Choosing N-representability conditions beyond P, Q and G: 6 electrons in 7 orbitals of the cation CC1=C[SiH+]C1

The cation C₄H₇Si⁺ (SMILES CC1=C[SiH+]C1, with its heavy atoms numbered from the left). Bond lengths in Å: C2–C3 1.37; C3–Si 1.86; C2–C5 1.53. We keep 6 electrons in 7 localized RHF/6-31G orbitals, and freeze the other 38. Filled in the mean field: 1 = σ(C2–C5), 2 = σ(C3–Si), 3 = π(C2–C3–Si). Empty: 4 = p(Si), 5 = π*(C2–C3), 6 = σ*(C3–Si), 7 = σ*(C2–C5).

H = Σ h_pq E_pq + ½ Σ (pq|rs)(E_pq E_rs − δ_qr E_ps), where E_pq = a_p†a_q + b_p†b_q, and a and b annihilate up and down electrons. Our bounds are for this finite model, defined by these rounded integrals, with h_pq = h_qp, (pq|rs) = (qp|rs) = (rs|pq) and all others zero. Repulsion integrals under 8 were replaced by their mean field. All energies are in millihartree.
h11 = −2810, h22 = −2677, h33 = −2371, h44 = −1752, h55 = −2151, h66 = −1884, h77 = −1865, h12 = −72, h17 = −148, h26 = −250, h27 = 13, h34 = 166, h35 = −1, h45 = 23, h67 = −37
(11|11) = 681, (11|22) = 270, (11|33) = 332, (11|44) = 236, (11|55) = 427, (11|66) = 258, (11|77) = 626, (22|22) = 576, (22|33) = 382, (22|44) = 332, (22|55) = 346, (22|66) = 493, (22|77) = 264, (33|33) = 408, (33|44) = 267, (33|55) = 420, (33|66) = 355, (33|77) = 330, (44|44) = 353, (44|55) = 242, (44|66) = 327, (44|77) = 233, (55|55) = 510, (55|66) = 327, (55|77) = 430, (66|66) = 462, (66|77) = 255, (77|77) = 625
(13|13) = 11, (15|15) = 25, (17|17) = 154, (23|23) = 32, (24|24) = 17, (25|25) = 17, (26|26) = 117, (34|34) = 43, (35|35) = 113, (36|36) = 13, (37|37) = 8, (45|45) = 19, (46|46) = 23, (56|56) = 11, (57|57) = 24
(11|17) = 13, (11|26) = 16, (11|34) = −34, (11|35) = 96, (11|45) = −26, (11|67) = −12, (22|17) = 16, (22|26) = 71, (22|27) = −13, (22|34) = −18, (22|35) = −86, (22|45) = 32, (22|67) = −14, (33|17) = 55, (33|26) = 74, (33|34) = −61, (33|35) = −24, (33|45) = 19, (33|67) = −8, (44|26) = −27, (44|34) = 33, (44|35) = −26, (55|17) = 101, (55|26) = 78, (55|34) = −77, (55|35) = 47, (55|67) = −9, (66|17) = 12, (66|26) = 68, (66|27) = −11, (66|34) = −17, (66|35) = −77, (66|45) = 32, (66|67) = −12, (77|17) = 9, (77|26) = 18, (77|27) = 8, (77|34) = −36, (77|35) = 97, (77|45) = −25, (77|67) = −11
(13|15) = 16, (13|37) = 8, (13|57) = 15, (15|37) = 13, (15|57) = 23, (17|26) = 18, (17|34) = −24, (17|35) = 39, (17|45) = −14, (23|25) = −22, (23|46) = −20, (23|56) = −13, (24|36) = −11, (24|46) = −15, (25|36) = −9, (25|46) = 11, (25|56) = 12, (26|34) = −50, (26|35) = −40, (26|45) = 24, (34|45) = −10, (35|45) = −43, (36|56) = −10, (37|57) = 13

How cheaply can we bound the energy E of the lowest singlet to within 1.5? The variational 2-RDM (two-electron reduced density matrix) lower bound, or bootstrap, is a semidefinite program. Its unknowns are the one- and two-body moments (expectation values), and it minimizes ⟨H⟩ under conditions that the true state meets. The moments that it finds, the minimizer, need not be those of any state. They can be taken real, and averaged over spin rotations and the changes of orbitals' signs that leave H unchanged. We start with the sum rules ⟨N⟩ = 6, ⟨E_pq N⟩ = 6⟨E_pq⟩ and ⟨S²⟩ = 0, and with ⟨O†O⟩ ≥ 0 for every O that removes two electrons (the P condition), adds two (Q) or moves one (G). At each step we try further conditions, going on to larger ones, up to a limit, if none gains much. We shortlist them by their results, and from that list keep the cheapest that meets the target, or else the cheapest that gains at least half as much as the best.

For orbital 1, say, α1 = a1†a1, β1 = b1†b1, α1′ = 1 − α1, n1 = E11, m1 = 2 − n1, S1 is its spin, and z1, s1 and d1 project on zero, single and double occupation. A configuration lists the number of electrons in each orbital. The upper bound comes from a truncated configuration-interaction (CI) trial state, here multireference CISD (up to two electrons moved from 2220000 or 2200200), at −10257.01. Its main configurations, with their weights rounded down, are 2220000 95.2%, 2200200 1.7%, 0220002 0.63%, 2020020 0.58%, 2111010 0.55%, 2202000 0.27%. We build several such states with the help of full CI, which is affordable here, and pick one with a small error. Full CI also guides the search, by showing how much is left to gain. Numbers are computed in floating point unless they are called proved. Proved bounds are rounded outwards. Unproved energies and gains can be off by 1 in their last digit, as we round them so that they add up. Working uses the printed numbers, an expectation value given without working uses the unrounded moments, and a 0 may be a small number rounded.

Step 1. P, Q and G give −10262.72, which leaves a gap of 5.71. We show a few of the moments, rounded, in units of 10⁻⁴. We mostly pick ones that differ a lot from the trial state's, or that a test below depends on.
moment | meaning | trial state | minimizer
z1 | σ(C2–C5) empty | 67 | 88
m1m3 | holes in σ(C2–C5) times holes in π(C2–C3–Si) | 39 | 250
m1n5 | holes in σ(C2–C5) times electrons in π*(C2–C3) | 37 | 231
m1n7 | holes in σ(C2–C5) times electrons in σ*(C2–C5) | 295 | 358
S1·S3 | spin correlation of σ(C2–C5) and π(C2–C3–Si) | −13 | −39
E53² | a pair from π(C2–C3–Si) to π*(C2–C3) | −2652 | −2804
E71² | a pair from σ(C2–C5) to σ*(C2–C5) | −1590 | −1725
Against the trial state, the minimizer changes the terms of H that move no electrons by +10.3. Among the others, it saves most on moving a pair from σ(C2–C5) to σ*(C2–C5) (−2.1), then a pair from π(C2–C3–Si) to π*(C2–C3) (−1.7), then two electrons from σ(C3–Si) and π(C2–C3–Si) to p(Si) and σ*(C3–Si) (−1.7).
With K = n4 + n5 + n6 + n7 electrons excited, ⟨K(K − 1)⟩/⟨K⟩ would be 1 for double excitations alone. It is 1.02 in the trial state and 1.57 in the minimizer, whose excitations come in larger bunches.

Erdahl's T2 condition is ⟨O†O + OO†⟩ ≥ 0 for any sum O of products of a creator followed by two annihilators. The three-body terms cancel. The negative eigenvalues of the whole T2 matrix, over spin orbitals, add up to −5313 in those units, with most weight on products of the orbitals 3†17 (5%), 3†15 (4%), 5†35 (4%) and 5†34 (3%).

To find the numbered tests, we scan thousands of simple inequalities at the minimizer, and pick a few that it breaks, favouring short ones with a large estimated gain.

(1) W = S1·S3 − S1·S5 vanishes unless σ(C2–C5) has an unpaired electron. If only orbital 3 has one too, W ≥ −¾, and if only 5 has, W ≥ −¼. If both have, W is 0 in the quartet and ±½√3 in the doublets. So, rounding down, W ≥ −⅞ s1.
⟨⅞ s1 + S1·S3 − S1·S5⟩ = ⅞(43) + (−39) − 15 ≈ −16.4, which is impossible. The trial state gives 12.

(2) An odd number of electrons in σ(C2–C5), π(C2–C3–Si) and σ*(C2–C5) leaves a net spin. With Y = m1 − m3 − n7 + 1 and T = S1 + S3 + S7, Y + 2Tz is odd, so its square is at least 1, and averaging over rotations gives 3Y² + 4T² ≥ 3.
⟨Y²⟩ = ⟨1 + 3 m1 − m3 − n7 + 2 z1 + 2 z3 + 2 d7 − 2 m1m3 − 2 m1n7 + 2 m3n7⟩ = 10000 + 3(219) − 684 − 193 + 2(88) + 2(262) + 2(78) − 2(250) − 2(358) + 2(116) = 9652
⟨T²⟩ = ⟨¾ s1 + ¾ s3 + ¾ s7 + 2 S1·S3 + 2 S1·S7 + 2 S3·S7⟩ = ¾(43) + ¾(159) + ¾(38) + 2(−39) + 2(−19) + 2(6) = 76
⟨3Y² + 4T² − 3⟩ = 3(9652) + 4(76) − 30000 = −740, which is impossible. The trial state gives 62.

T2′ extends T2 by letting each of its two squares add its own single annihilators, on any of the same orbitals, to O. Braces limit O to some orbitals. Three sets in braces give the orbitals for each of O's three factors. We can ask that a few orbitals have a positive reduced density matrix, with only the electron numbers and spins that the other orbitals can complete. Its higher moments are new unknowns, shared with any other condition on those orbitals.
A condition's cost is its number of Lagrange multipliers: one for an equation or inequality, and r(r + 1)/2 for each spin block with r rows, which makes 3724 for P, Q and G. Its least eigenvalue is that of its matrix at the current minimizer, in the moments' units, with a row for each distinct product of operators. Its gain is the rise in the bound when we add it and solve again. A density matrix has a row for each allowed state. Higher moments are chosen to make the least eigenvalue as large as possible, even where kept conditions share them.
To search for good orbitals for a type of condition, we estimate the gains of many choices, solve with up to three of the most promising, and list the best. Other candidates may just take the orbitals of a numbered test. In all we solve with 14 conditions, and list 7.
condition | cost | least eigenvalue | gain
T2′ on {1,5} | 81 | −12 | 0.02
(2) for every choice of orbitals | 105 | – | 0.40
density matrix of {1,3,7} | 105 | −2.5 | 0.52
density matrix of {1,3,5} | 105 | −2.0 | 0.55
density matrix of {1,5,7} | 105 | −1.7 | 0.74
T2 on {3,5}†{1,7}{1,3,5,7} | 355 | −31 | 0.68
T2′ on {1,3,5}†{1,5}{1,7} | 480 | −33 | 0.76
We keep the density matrix of {1,5,7}, and the gap falls to 4.97.

Step 2.
moment | meaning | trial state | minimizer
d7 | σ*(C2–C5) doubly occupied | 65 | 78
n4 | electrons in p(Si) | 140 | 232
m1m3 | holes in σ(C2–C5) times holes in π(C2–C3–Si) | 39 | 189
m2n6 | holes in σ(C3–Si) times electrons in σ*(C3–Si) | 326 | 404
E62E43 | electrons from σ(C3–Si) to σ*(C3–Si) and from π(C2–C3–Si) to p(Si) | 1378 | 1542
⟨K(K − 1)⟩/⟨K⟩ is 1.54, against 1.02 in the trial state.

T1 is like T2, but for products of three annihilators. The negative eigenvalues of T1 add up to −859, led by 235 (10%), 246 (8%), 157 (8%) and 147 (8%). Those of T2 add up to −4824, led by 6†35 (3%), 5†35 (3%), 4†35 (3%) and 3†26 (2%).

(3) This tests the amplitude for moving two electrons from σ(C2–C5) and π*(C2–C3) to π(C2–C3–Si) and σ*(C2–C5) with the T2 operators u = b7†a1a7, v = b5†a3a7 and w = b7†a3a5, writing (u,v) for ⟨u†v + vu†⟩.
(u,u) = ⟨α1α7β7′ + α1′α7′β7⟩ = ⟨½ n7 − d7 + ⅔ S1·S7⟩ = ½(192) − 78 + ⅔(−21) = 4
(v,v) = ⟨α3β5′α7 + α3′β5α7′⟩ = ⟨½ n7 + ¼ m3n5 − ¼ m3n7 − ¼ n5n7 + ⅓ S3·S5 + ⅓ S3·S7 + ⅓ S5·S7⟩ = ½(192) + ¼(894) − ¼(144) − ¼(92) + ⅓(−21) + ⅓(12) + ⅓(−10) ≈ 254
(w,w) = ⟨α3α5β7′ + α3′α5′β7⟩ = ⟨½ n5 − ¼ m3n5 + ¼ m3n7 − ¼ n5n7 + ⅓ S3·S5 + ⅓ S3·S7 + ⅓ S5·S7⟩ = ½(461) − ¼(894) + ¼(144) − ¼(92) + ⅓(−21) + ⅓(12) + ⅓(−10) ≈ 13.7
(u,v) = ⟨−a3†b7†b5a1⟩ = ⟨−⅓ E31E75 − ⅙ E71E35⟩ = −⅓(−246) − ⅙(174) = 53
(u,w) = ⟨a1†a7†a5a3⟩ = ⟨⅙ E13E75 − ⅙ E73E15⟩ = ⅙(−20) − ⅙(−21) ≈ 0.2
(v,w) = ⟨−a7†b7†b5a5⟩ = ⟨−½ E75²⟩ = −½(45) = −22.5
For O = 5u − v − w, (O,O) = 25(4) + 254 + 13.7 − 10(53) − 10(0.2) + 2(−22.5) ≈ −209, which is impossible. The trial state gives 56. Mixing in 209/265 ≈ 79% of the trial state would repair it, so alone it can close at most that much of the gap.

(4) An odd number of electrons in σ(C3–Si), p(Si) and σ*(C3–Si) leaves a net spin. With Y = m2 − n4 − n6 + 1 and T = S2 + S4 + S6, Y + 2Tz is odd, so 3Y² + 4T² ≥ 3.
⟨Y²⟩ = ⟨1 + 3 m2 − n4 − n6 + 2 z2 + 2 d4 + 2 d6 − 2 m2n4 − 2 m2n6 + 2 n4n6⟩ = 10000 + 3(262) − 232 − 252 + 2(86) + 2(67) + 2(73) − 2(138) − 2(404) + 2(98) = 9866
⟨T²⟩ = ⟨¾ s2 + ¾ s4 + ¾ s6 + 2 S2·S4 + 2 S2·S6 + 2 S4·S6⟩ = ¾(89) + ¾(99) + ¾(106) + 2(22) + 2(−62) + 2(−31) = 78.5
⟨3Y² + 4T² − 3⟩ = 3(9866) + 4(78.5) − 30000 = −88, which is impossible. The trial state gives 60.

We solve with 21 conditions, and list 11.
condition | cost | least eigenvalue | gain
(3) alone | 1 | – | 0.21
(3) with any coefficients | 6 | −7.6 | 0.21
(4) for every choice of orbitals | 35 | – | 0.02
T2′ on {3,7} | 81 | −0.37 | 0.00
density matrix of {2,4,6} | 105 | −0.53 | 0.05
T2 on {4,5,7}†{1,3}{5,7} | 378 | −14 | 0.30
T1 on {1,2}{6,7}{3,4,5} | 378 | −26 | 0.63
T2′ on {1,3,7}†{1,7}{5,7} | 480 | −9.2 | 0.26
T1 on {1,3,4,5,7} | 875 | −25 | 1.02
density matrix of {1,3,5,7} | 902 | −0.65 | 1.11
T2′ on {1,3,4,5,7}†{1,7}{1,5,7} | 1395 | −25 | 0.70
We keep T1 on {1,2}{6,7}{3,4,5}, and the gap falls to 4.34.

Step 3.
moment | meaning | trial state | minimizer
n4 | electrons in p(Si) | 140 | 213
m1m3 | holes in σ(C2–C5) times holes in π(C2–C3–Si) | 39 | 153
m1n7 | holes in σ(C2–C5) times electrons in σ*(C2–C5) | 295 | 348
E71² | a pair from σ(C2–C5) to σ*(C2–C5) | −1590 | −1721
E62E43 | electrons from σ(C3–Si) to σ*(C3–Si) and from π(C2–C3–Si) to p(Si) | 1378 | 1539
⟨K(K − 1)⟩/⟨K⟩ is 1.49, against 1.02 in the trial state.

The negative eigenvalues of T1 add up to −639, led by 235 (17%), 167 (10%), 135 (6%) and 335 (6%). Those of T2 add up to −3648, led by 6†35 (4%), 5†35 (4%), 3†17 (3%) and 4†35 (3%).

(5) This tests the amplitude for moving two electrons from σ(C2–C5) and π*(C2–C3) to π(C2–C3–Si) and σ*(C2–C5) with the T2 operators u = a3†a1a7, v = b5†a7b7 and w = b1†b3a7.
(u,u) = ⟨α1α3′α7 + α1′α3α7′⟩ = ⟨½ m1 − ¼ m1m3 − ¼ m1n7 + ¼ m3n7 − ⅓ S1·S3 + ⅓ S1·S7 − ⅓ S3·S7⟩ = 2
(v,v) = ⟨β5′α7β7 + β5α7′β7′⟩ = ⟨½ n5 + d7 − ½ n5n7⟩ = 261
(w,w) = ⟨β1′β3α7 + β1β3′α7′⟩ = ⟨½ m3 − ¼ m1m3 + ¼ m1n7 − ¼ m3n7 − ⅓ S1·S3 + ⅓ S1·S7 − ⅓ S3·S7⟩ = 332
(u,v) = ⟨−a3†b7†b5a1⟩ = ⟨−⅓ E31E75 − ⅙ E71E35⟩ = 49
(u,w) = ⟨a3†b3†b1a1⟩ = ⟨½ E31²⟩ = 24
(v,w) = ⟨−b1†b7†b5b3⟩ = ⟨−⅙ E13E75 + ⅙ E73E15⟩ = 0
For O = 17u − 3v − w, (O,O) = 289(2) + 9(261) + 332 − 102(49) − 34(24) + 6(0) = −2555, which is impossible. The trial state gives 760.

We solve with 15 conditions, and list 6.
condition | cost | least eigenvalue | gain
(5) with any coefficients | 6 | −9.0 | 0.26
T1 on {1,7}{1,7}{3,5,7} | 58 | −13 | 0.25
T2 on {1,3,5,7}†{7}{1,3,7} | 246 | −13 | 0.36
T2′ on {1,3,7}†{1}{3,5,7} | 396 | −13 | 0.21
T2′ on {3,4,5} | 606 | −5.6 | 0.05
density matrix of {1,3,5,7} | 902 | −0.60 | 0.90
We keep the density matrix of {1,3,5,7}, and the gap falls to 3.44.

Step 4.
moment | meaning | trial state | minimizer
n4 | electrons in p(Si) | 140 | 211
m1m2 | holes in σ(C2–C5) times holes in σ(C3–Si) | 3 | 78
m1n7 | holes in σ(C2–C5) times electrons in σ*(C2–C5) | 295 | 326
m2m3 | holes in σ(C3–Si) times holes in π(C2–C3–Si) | 90 | 170
E62E43 | electrons from σ(C3–Si) to σ*(C3–Si) and from π(C2–C3–Si) to p(Si) | 1378 | 1546
Against the trial state, the minimizer changes the terms of H that move no electrons by +8.0. Among the others, it saves most on moving two electrons from σ(C3–Si) and π(C2–C3–Si) to p(Si) and σ*(C3–Si) (−1.8), then a pair from σ(C2–C5) to σ*(C2–C5) (−1.2), then a pair from σ(C3–Si) to σ*(C3–Si) (−1.1).
⟨K(K − 1)⟩/⟨K⟩ is 1.34, against 1.02 in the trial state.

The negative eigenvalues of T1 add up to −493, led by 235 (11%), 167 (10%), 267 (6%) and 226 (5%). Those of T2 add up to −2704, led by 6†35 (4%), 3†26 (3%), 5†35 (3%) and 5†26 (2%).

(6) This tests the amplitude for moving a pair from σ(C3–Si) to π(C2–C3–Si) with the T2 operators u = b3†a2a6 and v = b2†a3a6.
(u,u) = ⟨α2β3′α6 + α2′β3α6′⟩ = ⟨½ m2 − ¼ m2m3 − ¼ m2n6 + ¼ m3n6 + ⅓ S2·S3 + ⅓ S2·S6 + ⅓ S3·S6⟩ = ½(264) − ¼(170) − ¼(398) + ¼(144) + ⅓(−38) + ⅓(−62) + ⅓(19) = −1, which is already impossible
(v,v) = ⟨β2′α3α6 + β2α3′α6′⟩ = ⟨½ m3 − ¼ m2m3 + ¼ m2n6 − ¼ m3n6 + ⅓ S2·S3 + ⅓ S2·S6 + ⅓ S3·S6⟩ = ½(640) − ¼(170) + ¼(398) − ¼(144) + ⅓(−38) + ⅓(−62) + ⅓(19) = 314
(u,v) = ⟨−a3†b3†b2a2⟩ = ⟨−½ E32²⟩ = −½(97) = −48.5
For O = 7u + v, (O,O) = 49(−1) + 314 + 14(−48.5) = −414, which is impossible. The trial state gives 151.

(7) An odd number of electrons in σ(C2–C5) and σ*(C3–Si) leaves a net spin. With Y = m1 − n6 − 2 n7 + 1 and T = S1 − S6, Y + 2Tz is odd, so 3Y² + 4T² ≥ 3.
⟨Y²⟩ = ⟨1 + 3 m1 − n6 + 2 z1 + 2 d6 + 8 d7 − 2 m1n6 − 4 m1n7 + 4 n6n7⟩ = 10000 + 3(196) − 247 + 2(74) + 2(70) + 8(71) − 2(46) − 4(326) + 4(5) = 9821
⟨T²⟩ = ⟨¾ s1 + ¾ s6 − 2 S1·S6⟩ = ¾(47) + ¾(106) − 2(6) ≈ 103
⟨3Y² + 4T² − 3⟩ = 3(9821) + 4(103) − 30000 = −125, which is impossible. The trial state gives 77. So alone it can close at most 125/202 ≈ 62% of the gap.

We solve with 21 conditions, and list 11.
condition | cost | least eigenvalue | gain
(7) alone | 1 | – | 0.02
(6) with any coefficients | 3 | −8.0 | 0.04
T2 on {2,3}†{6}{2,3} | 46 | −8.0 | 0.04
T2′ on {2,3,5,6}†{6}{2,3} | 336 | −10 | 0.09
T2′ on {2,3,6} | 606 | −8.7 | 0.06
T1 on {2,3,5}{4,5,6}{2,3,4,6} | 721 | −21 | 0.46
density matrix of {1,2,6,7} | 902 | −0.41 | 0.40
density matrices of {1,2,6,7} and {2,3,5,6} | 1804 | −0.45 | 0.79
T1 on {1,2,3,4,5,6} | 2695 | −26 | 0.70
T2′ on {2,3,4,5,6}†{2,6}{2,4,5,6} | 2810 | −16 | 0.37
T1 on {2,6}{1,2,3,4,5,7}{1,3,4,5,6,7} | 2953 | −25 | 0.69
We keep T1 on {2,3,5}{4,5,6}{2,3,4,6}, and the gap falls to 2.98.

Step 5.
moment | meaning | trial state | minimizer
m3 | holes in π(C2–C3–Si) | 562 | 641
n4 | electrons in p(Si) | 140 | 206
m1m2 | holes in σ(C2–C5) times holes in σ(C3–Si) | 3 | 65
E21 | an electron from σ(C2–C5) to σ(C3–Si) | 16 | 44
E43² | a pair from π(C2–C3–Si) to p(Si) | −1031 | −1336
⟨K(K − 1)⟩/⟨K⟩ is 1.29, against 1.02 in the trial state.

The negative eigenvalues of T2 add up to −2006, led by 5†35 (3%), 3†26 (2%), 3†17 (2%) and 4†35 (2%).

(8) This tests the amplitude for moving an electron from σ(C2–C5) to σ(C3–Si) with the T2′ operators u = a1†a2a6, v = α1′a6, w = α7a6 and x = β5a2.
(u,u) = ⟨α1′α2α6 + α1α2′α6′⟩ = ⟨½ m2 − ¼ m1m2 + ¼ m1n6 − ¼ m2n6 − ⅓ S1·S2 − ⅓ S1·S6 + ⅓ S2·S6⟩ = −1, which is already impossible
(v,v) = ⟨α1′α6 + α1′α6′⟩ = ⟨½ m1⟩ = 97
(w,w) = ⟨α6α7 + α6′α7⟩ = ⟨½ n7⟩ = 92
(x,x) = ⟨α2β5 + α2′β5⟩ = ⟨½ n5⟩ = 228
(u,v) = ⟨a2†a1 − a2†a1α6⟩ = ⟨½ E21 − ⅙ E21n6 + ⅙ E61E26⟩ = 15
(u,w) = ⟨a2†a1α7⟩ = ⟨⅙ E21n7 − ⅙ E71E27⟩ = 3
(u,x) = ⟨−a6†a1β5⟩ = ⟨−⅓ E61n5 − ⅙ E51E65⟩ = 12
(v,w) = ⟨α1′α7⟩ = ⟨¼ m1n7 − ⅓ S1·S7⟩ = 89
(v,x) = 0
(w,x) = 0
For O = 13u − 7v + 6w − x, (O,O) = 169(−1) + 49(97) + 36(92) + 228 − 182(15) + 156(3) − 26(12) − 84(89) + 14(0) − 12(0) = −1926, which is impossible. The trial state gives 1615. So alone it can close at most 1926/3541 ≈ 54% of the gap.

We solve with 10 conditions, and list 6.
condition | cost | least eigenvalue | gain
(8) alone | 1 | – | 0.03
(8) with any coefficients | 10 | −7.2 | 0.03
density matrix of {1,2,6,7} | 902 | −0.36 | 0.44
density matrices of {1,2,6,7} and {2,3,5,6} | 1804 | −0.36 | 0.66
T2′ on {1,2,6,7} | 2928 | −11 | 0.14
T2′ on {2,4,5,6}†{2,3}{2,3,4,5,6} | 3181 | −5.8 | 0.12
We keep the density matrix of {1,2,6,7}, and the gap falls to 2.54.

Step 6. The unit is now 10⁻⁵.
moment | meaning | trial state | minimizer
n4 | electrons in p(Si) | 1396 | 2019
m2m3 | holes in σ(C3–Si) times holes in π(C2–C3–Si) | 899 | 1435
m2n6 | holes in σ(C3–Si) times electrons in σ*(C3–Si) | 3259 | 3698
m3n4 | holes in π(C2–C3–Si) times electrons in p(Si) | 1993 | 3120
E43² | a pair from π(C2–C3–Si) to p(Si) | −10312 | −13155
⟨K(K − 1)⟩/⟨K⟩ is 1.20, against 1.02 in the trial state.

The negative eigenvalues of T1 add up to −1210, led by 234 (7%), 137 (7%), 235 (7%) and 236 (7%). Those of T2 add up to −10477, led by 5†35 (4%), 3†26 (4%), 5†34 (3%) and 4†35 (3%).

(9) This tests the amplitude for moving a pair from σ(C3–Si) to π(C2–C3–Si) with the T2 operators u = b3†a2a6, v = b6†a4a6, w = b2†a3a6 and x = b6†a5a6.
(u,u) = ⟨α2β3′α6 + α2′β3α6′⟩ = ⟨½ m2 − ¼ m2m3 − ¼ m2n6 + ¼ m3n6 + ⅓ S2·S3 + ⅓ S2·S6 + ⅓ S3·S6⟩ = 36
(v,v) = ⟨α4α6β6′ + α4′α6′β6⟩ = ⟨½ n6 − d6 + ⅔ S4·S6⟩ = 335
(w,w) = ⟨β2′α3α6 + β2α3′α6′⟩ = ⟨½ m3 − ¼ m2m3 + ¼ m2n6 − ¼ m3n6 + ⅓ S2·S3 + ⅓ S2·S6 + ⅓ S3·S6⟩ = 3137
(x,x) = ⟨α5α6β6′ + α5′α6′β6⟩ = ⟨½ n6 − d6 + ⅔ S5·S6⟩ = 420
(u,v) = ⟨−a2†b6†b3a4⟩ = ⟨−⅙ E23E64 − ⅓ E63E24⟩ = −93
(u,w) = ⟨−a3†b3†b2a2⟩ = ⟨−½ E32²⟩ = −411
(u,x) = ⟨−a2†b6†b3a5⟩ = ⟨−⅙ E23E65 − ⅓ E63E25⟩ = −38
(v,w) = ⟨−a3†b6†b2a4⟩ = ⟨−⅙ E32E64 − ⅓ E62E34⟩ = 427
(v,x) = ⟨a5†a4α6 − a5†a4β6⟩ = ⟨−⅙ E54n6 − ⅓ E64E56⟩ = −120
(w,x) = ⟨−a3†b6†b2a5⟩ = ⟨−⅙ E32E65 − ⅓ E62E35⟩ = 262
For O = 11u + 2v + w + x, (O,O) = 121(36) + 4(335) + 3137 + 420 + 44(−93) + 22(−411) + 22(−38) + 4(427) + 4(−120) + 2(262) = −2965, which is impossible. The trial state gives 1721.

Doublet or quartet limits O to that spin.
We solve with 15 conditions, and list 12.
condition | cost | least eigenvalue | gain
(9) with any coefficients | 10 | −24 | 0.03
T2 on {2,3,6}†{6}{2,3,4,5} | 378 | −52 | 0.04
T2′ on {2,3,5,6}†{2,6}{2,3,6} | 898 | −68 | 0.06
density matrix of {2,3,4,6} | 902 | −2.0 | 0.24
density matrices of {1,2,6,7} and {2,3,5,6} | 1804 | −1.8 | 0.22
T1 on {1,2,5}{1,2,3,5,6}{2,3,4,6,7} | 3487 | −42 | 0.08
all of T1 | 6958 | −90 | 0.40
T2 on {2,3,4,5,6}†{2,3,5,6}{2,4,5,6} | 7945 | −98 | 0.25
quartet T2 on {2,3,4,5,6,7}†{1,3,4,5,6,7}{2,3,4,5,6,7} | 8001 | −112 | 0.47
T2′ on {1,2,3,4,5,6,7}†{2,4,5,6}{2,3,4,5,6} | 19138 | −163 | 0.44
T2 on {2,3,4,5,6,7}†{3,4,5,6}{1,2,3,4,5} | 20961 | −147 | 0.50
T2′ on {1,2,3,4,5,6,7}†{1,2,3,4,5}{3,4,5,6,7} | 54362 | −335 | 0.88
We keep quartet T2 on {2,3,4,5,6,7}†{1,3,4,5,6,7}{2,3,4,5,6,7}, and the gap falls to 2.07.

Step 7. The unit is now 10⁻⁴.
moment | meaning | trial state | minimizer
m3 | holes in π(C2–C3–Si) | 562 | 619
n4 | electrons in p(Si) | 140 | 189
m3n4 | holes in π(C2–C3–Si) times electrons in p(Si) | 199 | 280
E71² | a pair from σ(C2–C5) to σ*(C2–C5) | −1590 | −1652
E62E43 | electrons from σ(C3–Si) to σ*(C3–Si) and from π(C2–C3–Si) to p(Si) | 1378 | 1493
Against the trial state, the minimizer changes the terms of H that move no electrons by +5.44. Among the others, it saves most on moving two electrons from σ(C3–Si) and π(C2–C3–Si) to p(Si) and σ*(C3–Si) (−1.12), then a pair from σ(C2–C5) to σ*(C2–C5) (−0.96), then a pair from π(C2–C3–Si) to p(Si) (−0.94).

The negative eigenvalues of T1 add up to −28, led by 135 (16%), 236 (10%), 226 (8%) and 137 (8%). Those of T2 add up to −169, led by 5†35 (9%), 4†35 (5%), 5†34 (4%) and 6†26 (4%).

Three-positivity is ⟨O†O⟩ ≥ 0 for every O with terms of degree one and three, with the three-body moments as new unknowns.
We solve with 6 conditions, and list 4.
condition | cost | least eigenvalue | gain
density matrix of {2,3,4,6} | 902 | −0.02 | 0.05
three-positivity on {2,3,4,6} | 5732 | −0.13 | 0.01
all of T1 | 6958 | −3.2 | 0.11
T2′ on {1,2,3,4,5,6,7}†{1,2,3,4,5}{3,4,5,6,7} | 54362 | −15 | 0.42
We keep T2′ on {1,2,3,4,5,6,7}†{1,2,3,4,5}{3,4,5,6,7}, and the gap falls to 1.65.

We stop here, as the conditions have grown too costly.

These seven additions cost 65371, and fall short of the target. Leaving out each addition in turn would lose 0.00, 0.01, 0.03, 0.00, 0.05, 0.01 and 0.42. For comparison, P, Q and G would leave 2.34 with all of T1 at a cost of 6958, or 1.31 with all of T2′ at a cost of 74781.

For the conditions that we kept, the Lagrange multipliers write H as a constant plus terms with nonnegative expectation values (a sum-of-squares certificate, too long to print). Rounding them and the trial state, checking in exact arithmetic and rounding the result outwards proves −10258.67 ≤ E ≤ −10257.00.
Evaluating the certificate in the trial state shows where the remaining gap is, rounded so as to add up: 0.18 in P, 0.05 in Q, 1.02 in G, 0.05 in the density matrix of {1,3,5,7}, 0.01 in the density matrix of {1,2,6,7}, 0.01 in quartet T2 on {2,3,4,5,6,7}†{1,3,4,5,6,7}{2,3,4,5,6,7} and 0.33 in T2′ on {1,2,3,4,5,6,7}†{1,2,3,4,5}{3,4,5,6,7}. The other conditions have under 0.01 each. Full CI gives −10258.17, so 1.16 of the gap is the trial state's own error.